Three gravitating masses, 1, 4 and 4

In the 3D continuum (ħ = 1), three particles with masses 1, 4 and 4 have
H = p₁²/2 + p₂²/8 + p₃²/8 − 4/r₁₂ − 4/r₁₃ − 16/r₂₃.
E is the bottom of the spectrum at zero total momentum, with no exchange symmetry imposed.

Final and intermediate bounds are rounded outwards (lower ones down, upper ones up), with their coefficients rounded in the safe direction and the minima after the result to the nearest. Gaps come from the printed bounds.

1. Pairs. If the momentum k is conjugate to a separation r, then ak² − g/r is a hydrogen atom, so at least −g²/(4a). A sum of such terms is at least the sum of their minima. If each particle splits its kinetic energy equally among its pairs, they get a = 5/16, 5/16, 1/8, and E ≥ −(2·16/(5/16) + 256/(1/8))/4 = −537.6.

2. Pairs at zero total momentum. Each of these momenta is conjugate to its pair's separation, and is squared using p₁ + p₂ + p₃ = 0:
k₁₂ = 0.98p₁ − p₂/50, k₁₂² = 0.98p₁² + p₂²/50 − 0.0196p₃²
k₁₃ = 0.98p₁ − p₃/50, k₁₃² = 0.98p₁² − 0.0196p₂² + p₃²/50
k₂₃ = p₂/2 − p₃/2, k₂₃² = −p₁²/4 + p₂²/2 + p₃²/2
The kinetic energy is at least 0.286k₁₂² + 0.286k₁₃² + 0.249k₂₃², term by term:
p₁²: 0.98·0.286 + 0.98·0.286 − (1/4)·0.249 ≤ 1/2
p₂²: 0.02·0.286 − 0.0196·0.286 + (1/2)·0.249 ≤ 1/8
p₃²: −0.0196·0.286 + 0.02·0.286 + (1/2)·0.249 ≤ 1/8
So E ≥ −(2·16/0.286 + 256/0.249)/4 ≥ −285.1.

3. Local energy. The positive ψ = exp(−3.2r₁₂ − 3.2r₁₃ − 32r₂₃) cancels every 1/r, and by Barta's inequality E is at least the least value of
Hψ/ψ = −6.4 − 6.4 − 256 − 10.24·cos θ₁ − 25.6·cos θ₂ − 25.6·cos θ₃,
where θᵢ is the triangle's angle at i. With unit vectors eᵢ along the opposite sides, taken round the triangle, Σ wᵢ cos θᵢ = w₁w₂w₃(Σ 1/wᵢ² − |Σ eᵢ/wᵢ|²)/2. Here that vector's length is at least 25/256 − 5/128 − 5/128 ≥ 0, so the cosine terms are largest on a line with particle 1 in the middle, where they give 25.6 + 25.6 − 10.24 = 40.96. So E ≥ −309.8.

4. A trial state. Any state's mean energy bounds E from above. Put r₁₂ = x + y, r₁₃ = x + z, r₂₃ = y + z, with volume r₁₂r₁₃r₂₃ dx dy dz. For the weight exp(−αx − βy − γz), let Π = αβγ. In units of 1/Π³, the overlap (the integral of 1) is 2(α + β + γ)(αβ + αγ + βγ) − 4Π, and the integral of 1/r₁₂ is 2α²β² + (α + β + γ)Π. By parts, ψ = e^(−F) has ⟨p²⟩ = ⟨∇²F⟩/2. Take ψ = exp(−r₁₂/2 − r₁₃/2 − 9r₂₃/2).
ψ² has (α, β, γ) = (2, 10, 10), Π = 200 and overlap 2·22·140 − 4·200 = 5360. 1/r₁₂ gives 2·20² + 4400 = 5200, 1/r₁₃ gives 2·20² + 4400 = 5200 and 1/r₂₃ gives 2·100² + 4400 = 24400.
Then p₁² gives (1/2)·5200 + (1/2)·5200 = 5200, p₂² gives (1/2)·5200 + (9/2)·24400 = 112400 and p₃² gives (1/2)·5200 + (9/2)·24400 = 112400. The kinetic energy is (1/2)·5200 + (1/8)·112400 + (1/8)·112400 = 30700 and the net attraction is 4·5200 + 4·5200 + 16·24400 = 432000.
Multiplying the exponents by λ gives ⟨H⟩ ≤ 5.7277λ² − 80.597λ. At λ ≈ 7.036, E ≤ −80.597²/(4·5.7277) ≤ −283.5.

Result: −285.1 ≤ E ≤ −283.5. Relative to the trial state's total binding, 283.5, the gaps are 89.6% (equal shares), 0.56% (tuned shares) and 9.3% (local energy). A large basis gives −283.6 (uncertified), 1.5 above the lower bound and 0.1 below the upper.

In the trial state at λ = 7.036, ⟨p₁²⟩ ≈ 48.028, ⟨p₂²⟩ ≈ 1038.1 and ⟨p₃²⟩ ≈ 1038.1. The pair terms of step 2 then average:
12: 0.286·47.483 − 4·6.8260 ≈ −13.7, against the minimum −14.0
13: 0.286·47.483 − 4·6.8260 ≈ −13.7, against the minimum −14.0
23: 0.249·1026.1 − 16·32.030 ≈ −257.0, against the minimum −257.0

Second case. Three particles with masses 1, 4 and 4 have
H = p₁²/2 + p₂²/8 + p₃²/8 − 1/r₁₂ − 1/r₁₃ − 1/r₂₃.

1. Pairs. If each particle splits its kinetic energy equally among its pairs, they get a = 5/16, 5/16, 1/8, and E ≥ −(2/(5/16) + 1/(1/8))/4 = −3.6.

2. Pairs at zero total momentum.
k₁₂ = 0.8p₁ − p₂/5, k₁₂² = 0.8p₁² + p₂²/5 − 0.16p₃²
k₁₃ = 0.8p₁ − p₃/5, k₁₃² = 0.8p₁² − 0.16p₂² + p₃²/5
k₂₃ = p₂/2 − p₃/2, k₂₃² = −p₁²/4 + p₂²/2 + p₃²/2
The kinetic energy is at least 25k₁₂²/72 + 25k₁₃²/72 + 2k₂₃²/9, term by term:
p₁²: 0.8·(25/72) + 0.8·(25/72) − (1/4)(2/9) = 1/2
p₂²: 0.2·(25/72) − 0.16·(25/72) + (1/2)(2/9) = 1/8
p₃²: −0.16·(25/72) + 0.2·(25/72) + (1/2)(2/9) = 1/8
So E ≥ −(2/(25/72) + 1/(2/9))/4 = −2.565.

3. Local energy. The positive ψ = exp(−0.8r₁₂ − 0.8r₁₃ − 2r₂₃) cancels every 1/r, and by Barta's inequality E is at least the least value of
Hψ/ψ = −0.4 − 0.4 − 1 − 0.64·cos θ₁ − 0.4·cos θ₂ − 0.4·cos θ₃,
where θᵢ is the triangle's angle at i. Dropping the square leaves (0.64·0.4/0.4 + 0.64·0.4/0.4 + 0.4·0.4/0.64)/2 = 0.765. So E ≥ −2.565.

4. A trial state. Take ψ = exp(−r₁₂ − r₁₃ − 5r₂₃/2).
ψ² has (α, β, γ) = (4, 7, 7), Π = 196 and overlap 2·18·105 − 4·196 = 2996. 1/r₁₂ gives 2·28² + 3528 = 5096, 1/r₁₃ gives 2·28² + 3528 = 5096 and 1/r₂₃ gives 2·49² + 3528 = 8330.
Then p₁² gives 5096 + 5096 = 10192, p₂² gives 5096 + (5/2)·8330 = 25921 and p₃² gives 5096 + (5/2)·8330 = 25921. The kinetic energy is (1/2)·10192 + (1/8)·25921 + (1/8)·25921 = 46305/4 and the net attraction is 5096 + 5096 + 8330 = 18522.
Multiplying the exponents by λ gives ⟨H⟩ ≤ 3.8640λ² − 6.1822λ. At λ ≈ 0.8000, E ≤ −6.1822²/(4·3.8640) ≤ −2.472.

Result: −2.565 ≤ E ≤ −2.472. Relative to the trial state's total binding, 2.472, the gaps are 45.6% (equal shares), 3.8% (tuned shares) and 3.8% (local energy). A large basis gives −2.475 (uncertified).

Since ⟨k²⟩ ≥ ⟨1/r⟩², step 2 also shows that the true ground state has Σ a(⟨1/r⟩ − g/(2a))² ≤ 2.565 − 2.472 = 0.093. Hence
⟨1/r₁₂⟩ lies within √(0.093/(25/72)) of 1/(2·(25/72)), so between 0.92 and 1.96; the trial state has 1.36.
⟨1/r₁₃⟩ lies within √(0.093/(25/72)) of 1/(2·(25/72)), so between 0.92 and 1.96; the trial state has 1.36.
⟨1/r₂₃⟩ lies within √(0.093/(2/9)) of 1/(2·(2/9)), so between 1.60 and 2.90; the trial state has 2.22.